Two-electron density-matrix bounds for the prop-2-eniminium ion (H₂CCHCHNH₂⁺), (10e, 10o)

The model geometry is planar Cs, with these bond lengths in Å: C1–C2 1.34; C2–C3 1.42; C3–N 1.29; C1–H1 1.08; C1–H2 1.08; C2–H3 1.08; C3–H4 1.09; N–H5 1.02; N–H6 1.02. Angles: C3–C2–C1 122°, N–C3–C2 124°, H3–C2–C1 121°, H1–C1–C2 121°, H2–C1–C2 122°, H4–C3–C2 118°, H5–N–C3 121°, H6–N–C3 122°. Dihedrals: N–C3–C2–C1 180°, C3–C2–C1–H1 180°, H5–N–C3–C2 0°. H is the Coulomb Hamiltonian of 10 electrons in the 10 natural orbitals of a ¹A′ CASSCF/def2-SVP solution, with 10 inner orbitals (10 a′) kept full. This finite model is defined by its integrals in double precision, and its lower bounds say nothing about the continuum.

Orbitals (Cs labels; main atomic weights):
1 (a′): σ(C3–N); N 2p 29%, N 2s 26%, C3 2p 25%
2 (a′): σ(C1–H2); H2 1s 41%, C1 2p 40%
3 (a′): σ(C3–N, N–H6); N 2p 60%, H6 1s 25%
4 (a″): π(C3–N); N 2p 56%, C3 2p 34%
5 (a″): π(C1–C2); C2 2p 45%, C1 2p 38%
6 (a″): π*(C1–C2); C1 2p 55%, C2 2p 22%
7 (a″): π*(C2–C3, C3–N); C3 2p 45%, C2 2p 21%, non-valence 13%
8 (a′): σ*(N–H6); H6 1s 55%, N 2s 17%
9 (a′): σ*(C3–N); C3 2p 29%, N 2p 28%, C3 2s 20%
10 (a′): σ*(C1–H2); H2 1s 51%, C1 2p 23%

The determinant Φ with occupations |2222200000⟩ lies at −171.1681 hartree. E is H's lowest singlet eigenvalue, in millihartree (mEh) from there, and −E will be called the correlation energy. How closely does each positivity condition bound E, and what does it forbid?

Energy bounds are rounded outwards (lower ones down, upper ones up). The gaps and percentages that follow come from the printed numbers, and are rounded down where marked ≥.

⟨H⟩ is linear in the one- and two-electron density matrices (the moments), so its minimum under conditions that every state obeys is a lower bound, here certified in interval arithmetic. The minimizing moments are called the optimum. With annihilators a, occupations n = a†a and their total N, ⟨B†B⟩ ≥ 0 for any linear combination B of monomials aa (D), a†a† (Q) or a†a (G). For aaa (T1) or a†aa (T2), the three-electron terms cancel in ⟨B†B + BB†⟩ ≥ 0. The moments are spin-invariant, and obey the sum rules ⟨X(N − 10)⟩ = ⟨XS_z⟩ = 0 for X = 1 or a†a. So the 10 electrons form 15 singlet and 30 triplet pairs, as do the 10 holes. The 1,358 distinct moments fill blocks of these sizes.
operators | A′ | A″
D, Q, spin 0 | 31 | 24
D, Q, spin 1 | 21 | 24
G, spin 0 | 52 | 48
G, spin 1 | 52 | 48
T1, spin 1/2 | 166 | 164
T1, spin 3/2 | 56 | 64
T2, spin 1/2 | 504 | 496
T2, spin 3/2 | 222 | 228

H couples Φ by V = 109 mEh to a function with occupations |2222020000⟩ that lies Δ = 574 above it, so those two alone reach about Δ/2 − √(V² + Δ²/4) = −20. Full CI (9,772 ¹A′ functions) gives a state Ψ with the leading weights |2222200000⟩ 0.913, |2222020000⟩ 0.031, |2221111000⟩ 0.0061, |2022200002⟩ 0.0056, |2220202000⟩ 0.0049, |2220211000⟩ 0.0034 and occupations 1.983, 1.982, 1.979, 1.959, 1.916, 0.088, 0.037, 0.020, 0.018, 0.018. Ψ proves E ≤ −128.589 and is numerically exact, so a lower bound's gap to that is its own slack. Among cheaper upper bounds, CISD (183 functions) gives −119.9, CISDT (1,035 functions) gives −120.5 and CISDTQ (3,333 functions) gives −128.34.

In the ladder, Pauli caps each spin orbital at one electron. An eigenvalue is the least value of a condition's mean square over B with coefficients of norm 1, and the last column has those below −10⁻⁵ of the next two conditions, at each optimum.
conditions | E ≥ | gap | gap over −E | seconds | eigenvalues
D | −10173 | 10044.411 | 7811% | 9.4 | Q −4.0, G −20
D+Pauli | −7303 | 7174.411 | 5579% | 4.2 | Q −1.0, G −7.1
DQ | −2390 | 2261.411 | 1759% | 5.4 | G −4.0, T1 −0.50
DG | −143.78 | 15.191 | 12% | 2.9 | Q −0.026, T1 −0.026
DQG | −139.17 | 10.581 | 8.2% | 5.6 | T1 −0.0066, T2 −0.010
DQG+T1 | −131.27 | 2.681 | 2.1% | 9.1 | T2 −0.0053
DQG+T2 | −128.893 | 0.304 | 0.24% | 43 | T1 −0.00001
DQG+T1+T2 | −128.893 | 0.304 | 0.24% | 51 | –

D alone lets orbital 2 [σ(C1–H2)] hold 4.86 electrons, and Pauli closes 29% of the D gap.

The D+Pauli optimum violates Q, for example on orbital 2 [σ(C1–H2)]. For B = a†₂↑a†₂↓, B†B = (1−n₂↑)(1−n₂↓) = 1 − n₂↑ − n₂↓ + n₂↑n₂↓ has the mean 0.007 in Ψ, but −0.938 in that optimum. In all, Q closes 68% of the D+Pauli gap. Imposing this inequality alone gives E ≥ −7091, or 4.3% of the gain from Q.

The DQ optimum violates G, for example on orbitals 1 [σ(C3–N)] and 6 [π*(C1–C2)]. For B = a†₁↑a₆↓, B†B = (1−n₁↑)n₆↓ = n₆↓ − n₁↑n₆↓ has the mean 0.001 in Ψ, but −0.676 in that optimum. In all, G closes 99.5% of the DQ gap. Imposing this inequality alone gains next to nothing. All of G on these 2 orbitals gives E ≥ −2387, or 0.1% of the gain from G.

The DG optimum violates Q, for example on orbitals 2 [σ(C1–H2)], 5 [π(C1–C2)] and 6 [π*(C1–C2)]. Take B₁ = a†₆↑a†₆↓, B₂ = a†₅↑a†₅↓ and B₃ = a†₂↑a†₂↓.
rounded mean of | Ψ | DG
B₁†B₁ = (1−n₆↑)(1−n₆↓) = 1 − n₆↑ − n₆↓ + n₆↑n₆↓ | 0.947 | 0.944
B₂†B₂ = (1−n₅↑)(1−n₅↓) = 1 − n₅↑ − n₅↓ + n₅↑n₅↓ | 0.036 | 0.039
B₃†B₃ = (1−n₂↑)(1−n₂↓) = 1 − n₂↑ − n₂↓ + n₂↑n₂↓ | 0.007 | 0.009
B₁†B₂ = a₆↓a₆↑a†₅↑a†₅↓ = a†₅↑a†₅↓a₆↓a₆↑ | −0.173 | −0.185
B₁†B₃ = a₆↓a₆↑a†₂↑a†₂↓ = a†₂↑a†₂↓a₆↓a₆↑ | −0.014 | −0.071
B₂†B₃ = a₅↓a₅↑a†₂↑a†₂↓ = a†₂↑a†₂↓a₅↓a₅↑ | 0.003 | −0.003
For B = B₁ + 3B₂ + 3B₃, the last column gives ⟨B†B⟩ = 0.944 + 9×0.039 + 9×0.009 − 6×0.185 − 6×0.071 − 18×0.003 = −0.214, against 0.266 in Ψ. In all, Q closes 30% of the DG gap. Imposing this 3×3 block alone gives E ≥ −143.60, or 3.9% of the gain from Q. All of Q on these 3 orbitals gives E ≥ −143.54, or 5.2% of that gain.

The DQG optimum violates T1, for example on orbitals 2 [σ(C1–H2)], 6 [π*(C1–C2)] and 10 [σ*(C1–H2)]. For B = a₁₀↑a₆↑a₂↓ (braces are anticommutators), {B†, B} = n₂↓n₆↑n₁₀↑ + (1−n₂↓)(1−n₆↑)(1−n₁₀↑) = 1 − n₂↓ − n₆↑ − n₁₀↑ + n₂↓n₆↑ + n₂↓n₁₀↑ + n₆↑n₁₀↑ has the mean 0.001 in Ψ, but −0.002 in that optimum. In all, T1 closes 75% of the DQG gap. Imposing this inequality alone gives E ≥ −139.14, or 0.4% of the gain from T1. All of T1 on these 3 orbitals gives E ≥ −139.13, or 0.5% of that gain.

The DQG optimum violates T2, for example on orbitals 4 [π(C3–N)], 5 [π(C1–C2)], 6 [π*(C1–C2)] and 7 [π*(C2–C3, C3–N)]. Take B₁ = a†₆↓a₇↑a₅↑, B₂ = a†₇↓a₇↑a₄↑ and B₃ = a†₆↓a₇↑a₄↑.
rounded mean of | Ψ | DQG
{B₁†, B₁} = n₅↑(1−n₆↓)n₇↑ + (1−n₅↑)n₆↓(1−n₇↑) = n₆↓ − n₅↑n₆↓ + n₅↑n₇↑ − n₆↓n₇↑ | 0.0412 | 0.0414
{B₂†, B₂} = n₄↑n₇↑(1−n₇↓) + (1−n₄↑)(1−n₇↑)n₇↓ | 0.0087 | 0.0068
{B₃†, B₃} = n₄↑(1−n₆↓)n₇↑ + (1−n₄↑)n₆↓(1−n₇↑) | 0.0055 | 0.0021
{B₁†, B₂} = −[n₇↑ + (1−n₇↑)]a†₅↑a†₇↓a₆↓a₄↑ = −a†₅↑a†₇↓a₆↓a₄↑ | −0.0097 | −0.0149
{B₁†, B₃} = [(1−n₆↓)n₇↑ − n₆↓(1−n₇↑)]a†₅↑a₄↑ = −(n₆↓ − n₇↑)a†₅↑a₄↑ | −0.0081 | −0.0029
{B₂†, B₃} = −[n₄↑n₇↑ − (1−n₄↑)(1−n₇↑)]a†₆↓a₇↓ = (1 − n₄↑ − n₇↑)a†₆↓a₇↓ | −0.0014 | −0.0036
For B = B₁ + 2B₂ + 2B₃, the last column gives ⟨B†B + BB†⟩ = 0.0414 + 4×0.0068 + 4×0.0021 − 4×0.0149 − 4×0.0029 − 8×0.0036 = −0.0230, against 0.0156 in Ψ. In all, T2 closes 97% of the DQG gap. Imposing this 3×3 block alone gives E ≥ −139.09, or 0.8% of the gain from T2. All of T2 on these 4 orbitals gives E ≥ −137.84, or 13% of that gain.

T2 closes 89% of the DQG+T1 gap. Its eigenvalue −0.0053 at that optimum belongs to B = 0.48 n₁₀↑a₂↑ − 0.45 n₂↓a₂↑ + 0.44 n₁₀↓a₂↑ + 0.18 a†₆↑a₁₀↑a₅↑ + 0.17 a†₁₀↑a₉↑a₂↑ + …

The optima's moments, here and above, are uncertified. In this selection, n with no arrow counts both spins, and S is an orbital's spin.
rounded mean of | Ψ | DQG+T1+T2 | DQG+T1 | DQG | DQ
n₁ | 1.983 | 1.983 | 1.983 | 1.981 | 1.000
n₂ | 1.982 | 1.982 | 1.980 | 1.979 | 1.000
n₃ | 1.979 | 1.979 | 1.978 | 1.978 | 1.000
n₄ | 1.959 | 1.959 | 1.958 | 1.954 | 1.000
n₅ | 1.916 | 1.916 | 1.913 | 1.906 | 1.000
n₆ | 0.088 | 0.089 | 0.092 | 0.098 | 1.000
n₇ | 0.037 | 0.037 | 0.038 | 0.043 | 1.000
n₈ | 0.020 | 0.020 | 0.021 | 0.022 | 1.000
n₉ | 0.018 | 0.019 | 0.019 | 0.020 | 1.000
n₁₀ | 0.018 | 0.018 | 0.018 | 0.020 | 1.000
a†₆↑a†₆↓a₅↓a₅↑ | −0.173 | −0.174 | −0.176 | −0.183 | −0.004
a†₁₀↑a†₁₀↓a₂↓a₂↑ | −0.078 | −0.078 | −0.079 | −0.084 | 0.045
a†₇↑a†₇↓a₄↓a₄↑ | −0.073 | −0.073 | −0.075 | −0.088 | −0.001
S₆·S₇ | −0.009 | −0.009 | −0.009 | −0.006 | 0.002
S₄·S₅ | −0.006 | −0.006 | −0.005 | −0.004 | 0.001

So −128.893 ≤ E ≤ −128.589. CISD provably holds at least 119.9/139.17 ≥ 86.1% of the correlation energy by DQG, and 119.9/128.893 ≥ 93.0% by DQG+T1+T2.